Bottom of the lowest band, from local energies, in a one-dimensional lattice without a centre of inversion

A particle in the infinite continuum has H = −∇² + V, where

V = −2.5 C₁ + 2.5 C₂ − 1.5 C₃ + C₄
C₁ = cos x
C₂ = sin 2x
C₃ = cos 3x
C₄ = sin 3x

Here x is the position times the lattice's wave number b, and energies are in units of ħ²b²/2m. Bound the least energy E₀, which is measured from V's mean.

Bounds are rounded outwards (lower ones down, upper ones up). Percentages come from the printed numbers.

Term by term V ≥ −(2.5×1 + 2.5×1 + 1.5×1 + 1×1) = −7.5, and subdividing the cell proves V ≥ v = −5.58. To improve on E₀ ≥ −5.58, write H = (∇ + ∇S)†·(∇ + ∇S) + ε, with S real and periodic. Here ε = V + ∇²S − |∇S|² is the local energy of exp(−S). The first term is nonnegative and annihilates exp(−S), so min ε ≤ E₀ ≤ max ε (Barta).

Build S from C₁, C₂, C₃ and C₄. Each symmetrized wave C below has −∇²C = tC, so its coefficient in ∇Cᵢ·∇Cⱼ is that in CᵢCⱼ times (tᵢ + tⱼ − t)/2.

wave | t | size at most
C₁ | 1 | 1
C₂ | 4 | 1
C₃ | 9 | 1
C₄ | 9 | 1
C₅ = sin x | 1 | 1
C₆ = cos 2x | 4 | 1
C₇ = cos 4x | 16 | 1
C₈ = sin 4x | 16 | 1
C₉ = cos 5x | 25 | 1
C₁₀ = sin 5x | 25 | 1
C₁₁ = cos 6x | 36 | 1
C₁₂ = sin 6x | 36 | 1

C₁² = 1/2 + (1/2) C₆, so |∇C₁|² = 1/2 − (1/2) C₆
C₁C₂ = (1/2) C₅ + (1/2) C₄, so ∇C₁·∇C₂ = C₅ − C₄
C₁C₃ = (1/2) C₆ + (1/2) C₇, so ∇C₁·∇C₃ = (3/2) C₆ − (3/2) C₇
C₁C₄ = (1/2) C₂ + (1/2) C₈, so ∇C₁·∇C₄ = (3/2) C₂ − (3/2) C₈
C₂² = 1/2 − (1/2) C₇, so |∇C₂|² = 2 + 2 C₇
C₂C₃ = −(1/2) C₅ + (1/2) C₁₀, so ∇C₂·∇C₃ = −3 C₅ − 3 C₁₀
C₂C₄ = (1/2) C₁ − (1/2) C₉, so ∇C₂·∇C₄ = 3 C₁ + 3 C₉
C₃² = 1/2 + (1/2) C₁₁, so |∇C₃|² = 9/2 − (9/2) C₁₁
C₃C₄ = (1/2) C₁₂, so ∇C₃·∇C₄ = −(9/2) C₁₂
C₄² = 1/2 − (1/2) C₁₁, so |∇C₄|² = 9/2 + (9/2) C₁₁

For S = s₁C₁ + s₂C₂ + s₃C₃ + s₄C₄, ε has mean −0.5 s₁² − 2 s₂² − 4.5 s₃² − 4.5 s₄², and its terms include C₁ times −2.5 − s₁ − 6 s₂s₄, C₂ times 2.5 − 4 s₂ − 3 s₁s₄, C₃ times −1.5 − 9 s₃ and C₄ times 1 − 9 s₄ + 2 s₁s₂.

The coefficients −2.5, 0.625, −1/6 and 1/9 would make ∇²S cancel V. Tuned for a term-by-term estimate, S = −0.99 C₁ + 0.5 C₂ − 0.17 C₃ gives
ε = −1.1201 − 1.51 C₁ + 0.5 C₂ + 0.03 C₃ + 0.01 C₄ + 0.48 C₅ − 0.01485 C₆ + 0.0049 C₇ − 0.51 C₁₀ + 0.13005 C₁₁.
The waves add up to at most 3.190 in size, so E₀ ≥ −4.32.

Tuned for the true minimum, S = −1.2 C₁ + 0.55 C₂ − 0.11 C₃ − 0.03 C₄ gives
ε = −1.3835 − 1.201 C₁ + 0.192 C₂ − 0.51 C₃ − 0.05 C₄ + 0.957 C₅ + 0.324 C₆ − 0.209 C₇ + 0.108 C₈ + 0.099 C₉ − 0.363 C₁₀ + 0.0504 C₁₁ + 0.0297 C₁₂.
At x = 0, ε ≈ −2.83, and subdivision proves −2.84 ≤ ε ≤ 0.7 everywhere.

Since min ε is concave in S, it can be maximized numerically, and then proved by subdivision. The listed waves join S in order of their terms' sizes in the last ε above. The shortfall is measured from the upper end of −2.6680340 ≤ E₀ ≤ −2.6680339, which Ritz's method and a Schur complement give in 53 fully symmetric functions (the ground state is positive, so it has that symmetry).

waves in S | rounded coefficients of C₁, C₂, C₃, C₄ | E₀ ≥ | relative shortfall | time
C₁, C₂, C₃ and C₄ | −1.2, 0.54, −0.11, −0.03 | −2.82 | 5.7% | 13 ms
+ C₅, C₁₀ | −1.7, 0.31, −0.10, 0.004 | −2.710 | 1.6% | 30 ms
+ C₆, C₇, C₈ | −1.9, 0.23, −0.14, 0.02 | −2.6718 | 0.14% | 37 ms
+ C₉, C₁₁, C₁₂ | −1.9, 0.25, −0.15, 0.01 | −2.6698 | 0.066% | 52 ms
+ 12 more from the previous row's ε | −2.0, 0.21, −0.19, 0.02 | −2.668064 | 0.0011% | 0.1 s

Second-order perturbation theory gives −2.5²×(1/2)/1 − 2.5²×(1/2)/4 − 1.5²×(1/2)/9 − 1²×(1/2)/9 ≈ −4.087, which is provably too low, by about 53% of |E₀|.

Scale V by λ, and compare the first row's bound and relative shortfall with those of the Schur complement on the 7 functions of least t, which lowers λV among the rest to a floor proved afresh for each λ. Barta's bounds use the unrounded coefficients.

λ | E₀ at most | floor of λV | rounded coefficients in S | Barta | Schur
0.25 | −0.256174 | −1.4 | −0.47, 0.17, −0.037, 0.005 | −0.339 (32%) | −0.256232 (0.023%)
1 | −2.6680339 | −5.58 | −1.2, 0.54, −0.11, −0.03 | −2.82 (5.7%) | −2.689 (0.79%)
4 | −15.98 | −22.4 | −2.8, 1.3, −0.25, −0.10 | −16.15 (1.1%) | −17.7 (11%)
16 | −76.12 | −89.3 | −5.9, 2.7, −0.53, −0.22 | −76.30 (0.24%) | −96.0 (26%)

Barta's bound is the higher only at λ = 4 and 16.